A donor in a flat parabolic wire

The confinement has ω_x = 4. In effective atomic units and without spin, H = ½p² + 8x² − 1/r. Enclose E, the second level with even parity under x → −x and even parity under y → −y, in the 2D continuum.

Bounds, including intermediate ones, are rounded outwards (lower ones down, upper ones up). Gaps and percentages come from the printed numbers.

Expanded, H = H₀ − 1/r with H₀ = ½p² + 8x². Its normal modes have Ω = 4 along x, and motion along y is free. So its spectrum in the sector starts at E₀ = 2.

Dropping the harmonic terms leaves the Coulomb level n = 3/2, so E ≥ −2/9. Giving 0.205p² to the attraction puts its level n = 3/2 at −(2/9)/0.41. Then H₀ − 0.205p² starts at 2·√0.59 ≥ 1.5362. Together, E ≥ 0.9941.

To prove E ≥ ε, show that H − ε has at most one negative eigenvalue. For a share t of the kinetic energy, write H − ε = [t(p² + λ²)/2 − 1/r] + W. The bracket is diagonal in the Sturmians, which are Coulomb functions with the common exponent λ and ⟨1/r⟩ = 1. Its entries are tλn − 1, with n = radial nodes + |m| + ½, so only the first few are negative. If W ≥ 0, then W ≥ WP(PWP)⁻¹PW for any projector P (Aronszajn), and with P on a few Sturmians that leaves a finite matrix. For one function φ, with w = ⟨s, Wφ⟩ on each Sturmian s, the determinant changes sign, so that one negative eigenvalue is lifted, if ⟨φ, Wφ⟩ + Σw²/(tλn − 1) < 0. Sturmians left out of a table have w = 0.

Take t = 0.17, λ = 3 and ε = 1.05. Then H₀ − 0.085p² starts at 2·√0.83 ≥ 1.8220. That is at least ε + tλ²/2 = 1.815, so W ≥ 0. For the single Sturmian φ with n, abs(m) = 3/2, 0,
  Wφ = [3.735/r − 5.55 + 8x²]φ.
The table has each operator's element between s and φ at λ = 1. By scaling, w is their sum with the weights −5.55/3 = −1.85 and 8/3³ ≈ 0.29630, plus 3.735 for s = φ.
s (n, abs(m)) | overlap | x² | w | tλn − 1 | w²/(tλn − 1)
1/2, 0 | −1/2 | −9/8 | 0.5917 | −0.745 | −0.4699
3/2, 0 | 3/2 | 39/8 | 2.404 | −0.235 | −24.59
5/2, 0 | −1 | −63/8 | −0.4834 | 0.275 | 0.8497
5/2, 2 | 0 | −25√3/8 | −1.604 | 0.275 | 9.356
7/2, 0 | 0 | 45/8 | 1.667 | 0.785 | 3.540
7/2, 2 | 0 | 11√15/8 | 1.578 | 0.785 | 3.172
9/2, 0 | 0 | −3/2 | −0.4445 | 1.295 | 0.1526
9/2, 2 | 0 | −3√5/4 | −0.4969 | 1.295 | 0.1907
The last column and ⟨φ, Wφ⟩ = 2.404 add up to −5.4 < 0. That lifts one of the two negative eigenvalues, so E ≥ 1.05.

Now P takes all Sturmians with n ≤ N. The upper bound is Rayleigh–Ritz's in the same shells, with its own λ, and both are checked in interval arithmetic.
N | functions | λ | t | lower | upper | gap/binding | seconds, given λ
3/2 | 2 | 2.3 | 0.18 | 1.33 | 8.1 | 28 | 0.02
5/2 | 4 | 1.8 | 0.22 | 1.40 | 3.7 | 9.4 | 0.03
9/2 | 9 | 2.5 | 0.11 | 1.54 | 2.50 | 3.9 | 0.03
13/2 | 16 | 3 | 0.063 | 1.18 | 2.13 | 3.9 | 0.05
19/2 | 30 | 4 | 0.0322 | 1.709 | 1.96 | 1.0 | 0.04
27/2 | 56 | 3 | 0.051 | 1.718 | 1.832 | 0.47 | 0.04
39/2 | 110 | 4 | 0.0295 | 1.734 | 1.777 | 0.18 | 0.1
55/2 | 210 | 5 | 0.0187 | 1.7463 | 1.7598 | 0.055 | 0.2
79/2 | 420 | 5 | 0.0182 | 1.7540 | 1.75614 | 0.0088 | 1
101/2 | 676 | 6 | 0.0128 | 1.75548 | 1.75584 | 0.0015 | 3
λ and t are only roughly tuned in each row, so a row can do worse than an earlier bound. The binding energy obeys 0.24416 ≤ E₀ − E ≤ 0.24452, and relative gaps use its lower end. The earlier lower bounds fall short of the best upper one by 810% (free atom), 312% (shared kinetic energy) and 289% (one-function projection). For a host like InAs (mass 0.023, permittivity 15) the energy unit is 2.78 meV, so this level lies about 0.679 meV below E₀.

Keeping only the lowest angular momenta, at N = 55/2 and the same λ, with t searched afresh:
max abs(m) | its weight in ψ at N = 101/2 (uncertified) | lower | upper
0 | 0.2287 | 1.05 | 6.2
2 | 0.3477 | 1.44 | 3.3
4 | 0.1988 | 1.59 | 2.44
6 | 0.1059 | 1.683 | 2.12
8 | 0.0556 | 1.710 | 1.96

The best Ritz function's moments (uncertified) are ⟨1/r⟩ ≈ 0.460, ⟨x²⟩ ≈ 0.124 and ⟨y²⟩ ≈ 11.4.

Other levels, bounded the same way:
sector | level | lower | upper | level − E ≥ | ≤
odd in x, even in y | 1 | 4.77509 | 4.77517 | 3.01925 | 3.01969
even in x, odd in y | 1 | 1.58682 | 1.58691 | −0.16902 | −0.16857
odd in x, odd in y | 1 | 5.65377 | 5.65472 | 3.89793 | 3.89924
even in x, even in y | 1 | −1.15450 | −1.15447 | −2.91034 | −2.90995

Varying a factor on the confining frequencies:
factor | E₀ | binding at least | at most
0.3 | 0.6 | 0.23047 | 0.23048
0.7 | 1.4 | 0.23917 | 0.23969
1 | 2 | 0.24416 | 0.24452
1.4 | 2.8 | 0.2478 | 0.2552